Anisotropic chiral two-photon Rabi model: bounds on ⟨σz⟩

A doublet (σz = ±1, σ₊ = σ₋† = |↑⟩⟨↓|) couples to untruncated oscillators a and b. In units of a's quantum,
H = a†a + 0.75b†b + σz + 0.3(a²σ₊ + a†²σ₋) + 0.4(b†²σ₊ + b²σ₋).
Enclose ⟨σz⟩ in the lowest of the states that H connects to |0,1,↑⟩ (no quanta in a, one in b).

Bounds are rounded outwards (lower ones down, upper ones up), and pivots are rounded down. Widths come from the printed numbers.

b²σ₋ annihilates |0,1,↑⟩, and a†²σ₋ and b†²σ₊ alternately generate |0,1,↑⟩, |2,1,↓⟩, |2,3,↑⟩, |4,3,↓⟩, |4,5,↑⟩, …. In this chain d(n) = ⟨n|H|n⟩ and β(n) = ⟨n−1|H|n⟩², counting sites from 0.
|2j,2j+1,↑⟩: d(2j) = 2j + 0.75(2j+1) + 1 = 3.5j + 1.75, β(2j) = 0.16(2j+1)(2j).
|2j+2,2j+1,↓⟩: d(2j+1) = (2j+2) + 0.75(2j+1) − 1 = 3.5j + 1.75, β(2j+1) = 0.09(2j+2)(2j+1).
Thus d = 1.75, 1.75, 5.25, 5.25, 8.75, 8.75, 12.25, 12.25, … and β = 0, 0.18, 0.96, 1.08, 3.2, 2.7, 6.72, 5.04, ….

The lowest state is a trial state for H + εσz, whose lowest level therefore obeys E(ε) ≤ E(0) + ε⟨σz⟩. So E(0) is needed from above, and E(±ε) from below. The state ψ = (37, −50, 13, −4, 1) has Σψ² = 4055 and Σdψ² = 2395.75 + 4375 + 887.25 + 84 + 8.75 = 7750.75, and the links subtract 2(1850√0.18 + 650√0.96 + 52√1.08 + 4√3.2) ≥ 2965.9, so ⟨H⟩ ≤ (7750.75 − 2965.9)/4055 ≤ 1.18. Its own value of σz, (1369 − 2500 + 169 − 16 + 1)/4055 ≈ −0.241, is no bound.

For ε = 0.05, d(2j) = 3.5j + 1.8 and d(2j+1) = 3.5j + 1.7. For any weight q > 0, a link can lower the energy by at most qψ(n)² + (β/q)ψ(n−1)², by a completed square. So H ≥ diag R, with R(n) = d(n) − q(n) − β(n+1)/q(n+1) and q(0) = 0. The weights q(2j) = 1.25(2j+1) and q(2j+1) = 0.8(2j+2) give, for n ≥ 1,
R(2j) = 3.5j + 1.8 − 1.25(2j+1) − 0.1125(2j+1) = 0.775j + 0.4375,
R(2j+1) = 3.5j + 1.7 − 0.8(2j+2) − 0.128(2j+2) = 1.644j − 0.156.
Beyond site 4, R(n) ≥ R(6) = 2.7625 ≥ x = 1.1656, so there the pivots of H − x, eliminated inwards by p(n) = d(n) − x − β(n+1)/p(n+1), are at least q(n). From q(5) = 4.8, rounding down:
p(4): 7.6344 − 2.7/4.8 → 7.0719
p(3): 4.0344 − 3.2/7.0719 → 3.5819
p(2): 4.1344 − 1.08/3.5819 → 3.8328
p(1): 0.5344 − 0.96/3.8328 → 0.2839
p(0): 0.6344 − 0.18/0.2839 → 0.0003
All are positive, so E(0.05) ≥ 1.1656.

For ε = −0.05, d(2j) = 3.5j + 1.7 and d(2j+1) = 3.5j + 1.8. The same q gives R(2j) = 0.775j + 0.3375 and R(2j+1) = 1.644j − 0.056. Beyond site 4, R(n) ≥ R(6) = 2.6625 ≥ x = 1.1891, and from q(5) = 4.8:
p(4): 7.5109 − 2.7/4.8 → 6.9484
p(3): 4.1109 − 3.2/6.9484 → 3.6503
p(2): 4.0109 − 1.08/3.6503 → 3.715
p(1): 0.6109 − 0.96/3.715 → 0.3524
p(0): 0.5109 − 0.18/0.3524 → 0.0001
So E(−0.05) ≥ 1.1891.

Hence ⟨σz⟩ ≥ (1.1656 − 1.18)/0.05 = −0.288 and ⟨σz⟩ ≤ (1.18 − 1.1891)/0.05 = −0.182. With more digits in the energies:
last site kept | ε | lower | upper | width/range of σz
2 | ±0.1 | −0.46 | 0.00 | 0.23
2 | ±0.01 | −1.56 | 1.09 | 1.3
2 | ±0.001 | −13.4 | 13.0 | 13
4 | ±0.1 | −0.33 | −0.13 | 0.10
4 | ±0.01 | −0.257 | −0.215 | 0.021
4 | ±0.001 | −0.36 | −0.11 | 0.13
9 | ±0.1 | −0.33 | −0.13 | 0.10
9 | ±0.01 | −0.246 | −0.226 | 0.010
9 | ±0.001 | −0.2370 | −0.2351 | 9.5e-4

The curvature −E″(0) ≈ 1.9 adds about 1.9|ε| to the width at small ε, while errors in the energies are divided by |ε|. From the row with last site 9 and ε = ±0.001, −0.2370 ≤ ⟨σz⟩ ≤ −0.2351.